Order of two Bloch levels at K in a hexagonal lattice with space group P6₃/mmc

A particle in the infinite continuum has H = −∇² + V, with

V = 0.2 C₁ + 0.4 C₂
C₁ = cos x + cos y + cos(x − y)
C₂ = [sin x − sin y − sin(x − y)] sin z

The coordinates are the phases bᵢ·r of the cell's reciprocal basis, so ∇² = ∂x² + ∂x∂y + ∂y² + 0.5∂z², with energies in units of ħ²b₁²/2m. Reciprocal vectors G = (h, j, l) have integer entries, and |G|² = h² + hj + j² + 0.5l².

At Bloch vectors ±k, with k = (1/3, 1/3, 0), sector A is even under (x, y, z) → (−x, −x + y, z + π), and odd under (−y, −x, z) and (y, −x + y, −z). Sector B is even under (x, y, −z + π), and odd under (−x, −x + y, z + π) and (x, x − y, z). Bound their lowest levels, E_A and E_B, and Δ = E_B − E_A.

Bounds are rounded outwards (lower ones down, upper ones up). Percentages, and bounds on Δ for this V, come from the printed numbers.

Term by term V ≥ −(0.2×3 + 0.4×3) = −1.8, and subdividing the cell proves V ≥ v = −1.34.

Sector A has symmetrized waves of kinetic energy 1/3, 4/3, 7/3, …, of which six are needed.

function | kinetic energy t | mean square
f₁ = sin(2x/3 − y/3) − sin(x/3 − 2y/3) − sin(x/3 + y/3) | 1/3 | 3/2
f₂ = sin(4x/3 − 2y/3) − sin(2x/3 − 4y/3) − sin(2x/3 + 2y/3) | 4/3 | 3/2
f₃ = sin(5x/3 − 4y/3) + sin(5x/3 − y/3) − sin(4x/3 − 5y/3) − sin(4x/3 + y/3) − sin(x/3 − 5y/3) − sin(x/3 + 4y/3) | 7/3 | 3
f₄ = [cos(5x/3 − 4y/3) − cos(5x/3 − y/3) − cos(4x/3 − 5y/3) + cos(4x/3 + y/3) + cos(x/3 − 5y/3) − cos(x/3 + 4y/3)] sin z | 17/6 | 3/2
f₅ = sin(7x/3 − 5y/3) + sin(7x/3 − 2y/3) − sin(5x/3 − 7y/3) − sin(5x/3 + 2y/3) − sin(2x/3 − 7y/3) − sin(2x/3 + 5y/3) | 13/3 | 3
f₆ = [cos(7x/3 − 5y/3) − cos(7x/3 − 2y/3) − cos(5x/3 − 7y/3) + cos(5x/3 + 2y/3) + cos(2x/3 − 7y/3) − cos(2x/3 + 5y/3)] sin z | 29/6 | 3/2

C₁f₁ = f₁ − f₂ + (1/2) f₃
C₂f₁ = (1/2) f₄
Vf₁ = 0.2 f₁ − 0.2 f₂ + 0.1 f₃ + 0.2 f₄
C₁f₂ = −f₁ − (1/2) f₃ + (1/2) f₅
C₂f₂ = (1/2) f₄ + (1/2) f₆
Vf₂ = −0.2 f₁ − 0.1 f₃ + 0.2 f₄ + 0.1 f₅ + 0.2 f₆

So f₁ has energy θ = 1/3 + 0.2 = 8/15, and squared couplings (after normalization) w₂ = 0.2² = 0.04, w₃ = 0.1²×2 = 0.02 and w₄ = 0.2² = 0.04. Orthogonal to f₁ and f₂, H ≥ t + v ≥ 7/3 − 1.34 = 149/150. So E = 0.412 is a lower bound if the Schur complement of H − E on f₁ and f₂ is nonnegative. Each other function lowers that by at most the product of its couplings over t + v − E, which leaves 3/2 × [[a, b], [b, c]], with
a = 91/750 − 0.02/(218/375) − 0.04/(811/750) ≥ 0.0499
c = 691/750 − 0.02/(218/375) − 0.04/(811/750) − 0.02/(968/375) − 0.04/(2311/750) ≥ 0.8292
|b| = |−0.2 + 0.02/(218/375) − 0.04/(811/750)| ≤ 0.2026
As a > 0 and ac ≥ b², E_A ≥ 0.412. From above, f₁ + u f₂ has energy (8/15 − 0.4 u + (4/3) u²)/(1 + u²), and u = 0.24 gives E_A ≤ 0.487.

Sector B starts at t = 1/3, 5/6, 5/6, …, of which 15 are needed.

function | t | mean square
g₁ = cos(2x/3 − y/3) − cos(x/3 + y/3) | 1/3 | 1
g₂ = sin(2x/3 − y/3) sin z − sin(x/3 + y/3) sin z | 5/6 | 1/2
g₃ = sin(x/3 − 2y/3) sin z | 5/6 | 1/4
g₄ = cos(4x/3 − 2y/3) − cos(2x/3 + 2y/3) | 4/3 | 1
g₅ = sin(4x/3 − 2y/3) sin z − sin(2x/3 + 2y/3) sin z | 11/6 | 1/2
g₆ = sin(2x/3 − 4y/3) sin z | 11/6 | 1/4
g₇ = cos(5x/3 − y/3) − cos(4x/3 + y/3) | 7/3 | 1
g₈ = cos(5x/3 − 4y/3) − cos(x/3 + 4y/3) | 7/3 | 1
g₉ = cos(4x/3 − 5y/3) − cos(x/3 − 5y/3) | 7/3 | 1
g₁₀ = cos(2x/3 − y/3) cos 2z − cos(x/3 + y/3) cos 2z | 7/3 | 1/2
g₁₁ = sin(5x/3 − y/3) sin z − sin(4x/3 + y/3) sin z | 17/6 | 1/2
g₁₂ = sin(5x/3 − 4y/3) sin z − sin(x/3 + 4y/3) sin z | 17/6 | 1/2
g₁₃ = sin(4x/3 − 5y/3) sin z + sin(x/3 − 5y/3) sin z | 17/6 | 1/2
g₁₄ = cos(4x/3 − 2y/3) cos 2z − cos(2x/3 + 2y/3) cos 2z | 10/3 | 1/2
g₁₅ = cos(4x/3 − 5y/3) cos 2z − cos(x/3 − 5y/3) cos 2z | 13/3 | 1/2

C₁g₁ = −(1/2) g₁ − (1/2) g₄ + (1/2) g₇ + (1/2) g₈
C₂g₁ = −(1/2) g₂ − g₃ + (1/2) g₅ + g₆ + (1/2) g₁₁ − (1/2) g₁₂
Vg₁ = −0.1 g₁ − 0.2 g₂ − 0.4 g₃ − 0.1 g₄ + 0.2 g₅ + 0.4 g₆ + 0.1 g₇ + 0.1 g₈ + 0.2 g₁₁ − 0.2 g₁₂
C₁g₃ = −(1/2) g₂ + (1/2) g₅ + (1/2) g₁₃
C₂g₃ = −(1/4) g₁ − (1/4) g₄ + (1/4) g₉ + (1/4) g₁₀ + (1/4) g₁₄ − (1/4) g₁₅
Vg₃ = −0.1 g₁ − 0.1 g₂ − 0.1 g₄ + 0.1 g₅ + 0.1 g₉ + 0.1 g₁₀ + 0.1 g₁₃ + 0.1 g₁₄ − 0.1 g₁₅

Here θ = 1/3 − 0.1 = 7/30, and w₂ = 0.2²/2 = 0.02, w₃ = 0.4²/4 = 0.04, w₄ = 0.1² = 0.01, w₅ = 0.2²/2 = 0.02, w₆ = 0.4²/4 = 0.04, w₇ = 0.1² = 0.01, w₈ = 0.1² = 0.01, w₁₁ = 0.2²/2 = 0.02 and w₁₂ = 0.2²/2 = 0.02. Keeping g₁ and g₃, with E = −0.568 below 5/6 − 1.34:
a = 601/750 − 0.02/(23/375) − 0.01/(421/750) − 0.06/(398/375) − 0.02/(1171/750) − 0.04/(773/375) ≥ 0.3686
c = 1051/3000 − 0.005/(23/375) − 0.01/(421/750) − 0.005/(398/375) − 0.015/(1171/750) − 0.005/(773/375) − 0.005/(1921/750) − 0.005/(2671/750) ≥ 0.2308
|b| = |−0.1 − 0.01/(23/375) − 0.01/(421/750) − 0.01/(398/375)| ≤ 0.2903
As a > 0 and ac ≥ b², E_B ≥ −0.568. From above, g₁ + u g₃ has energy (7/30 − 0.2 u + (5/24) u²)/(1 + 0.25 u²), and u = 0.61 gives E_B ≤ 0.173.

So far −1.055 ≤ Δ ≤ −0.239, which already puts B lower. Now let P project on a sector's n functions of least kinetic energy, listed above or not. Ritz's upper bound ignores the rest. Schur's lower bound keeps the couplings to them, but lowers V to −1.34 among them. Aronszajn's lowers W = V + 1.34 ≥ 0 to WP(PWP)⁻¹PW, and also bounds the second level, which Temple's inequality needs.

sector | n | Ritz (upper) | Schur | Aronszajn | Temple | (upper − best lower)/splitting | time
A | 1 | 0.54 | −0.08 | −0.06 | no bound | 139% | 5 ms
A | 4 | 0.481 | 0.420 | 0.425 | 0.401 | 13% | 5 ms
A | 9 | 0.45173 | 0.45121 | 0.45122 | 0.44922 | 0.12% | 5 ms
A | 21 | 0.4513186 | 0.4513141 | 0.4513143 | 0.4512767 | 0.0010% | 6 ms
B | 1 | 0.24 | −0.60 | −0.54 | no bound | 181% | 5 ms
B | 3 | 0.14 | −0.22 | −0.16 | no bound | 70% | 5 ms
B | 10 | 0.047 | 0.001 | 0.006 | −0.073 | 9.5% | 6 ms
B | 25 | 0.02034 | 0.01963 | 0.01966 | 0.01532 | 0.16% | 7 ms
B | 57 | 0.0197582 | 0.0197531 | 0.0197533 | 0.0196915 | 0.0011% | 13 ms

Hence −0.4315653 ≤ Δ ≤ −0.4315561, and B is lower. Among all the levels at this k (uncertified), E_A is band 3 and E_B is shared by bands 1 and 2.

First-order perturbation theory gives Δ = −0.3. Second order gives 8/15 − 0.04/1 − 0.02/2 − 0.04/2.5 ≈ 0.4673 for A, which is provably too high, by about 3.7% of |Δ|. For B it gives 7/30 − 0.06/0.5 − 0.01/1 − 0.06/1.5 − 0.02/2 − 0.04/2.5 ≈ 0.0373, which is provably too high, by about 4.1% of |Δ|.

By Hellmann–Feynman, ⟨C⟩ is a level's slope in that term's amplitude. The means in the converged states are uncertified, and the last column is proved.

term | mean in f₁ | in state A | in g₁ | in state B | Δ without the term
C₁ | 1 | 0.39 | −1/2 | −0.80 | [−0.150, −0.149]
C₂ | 0 | −0.15 | 0 | −0.89 | [−0.265, −0.264]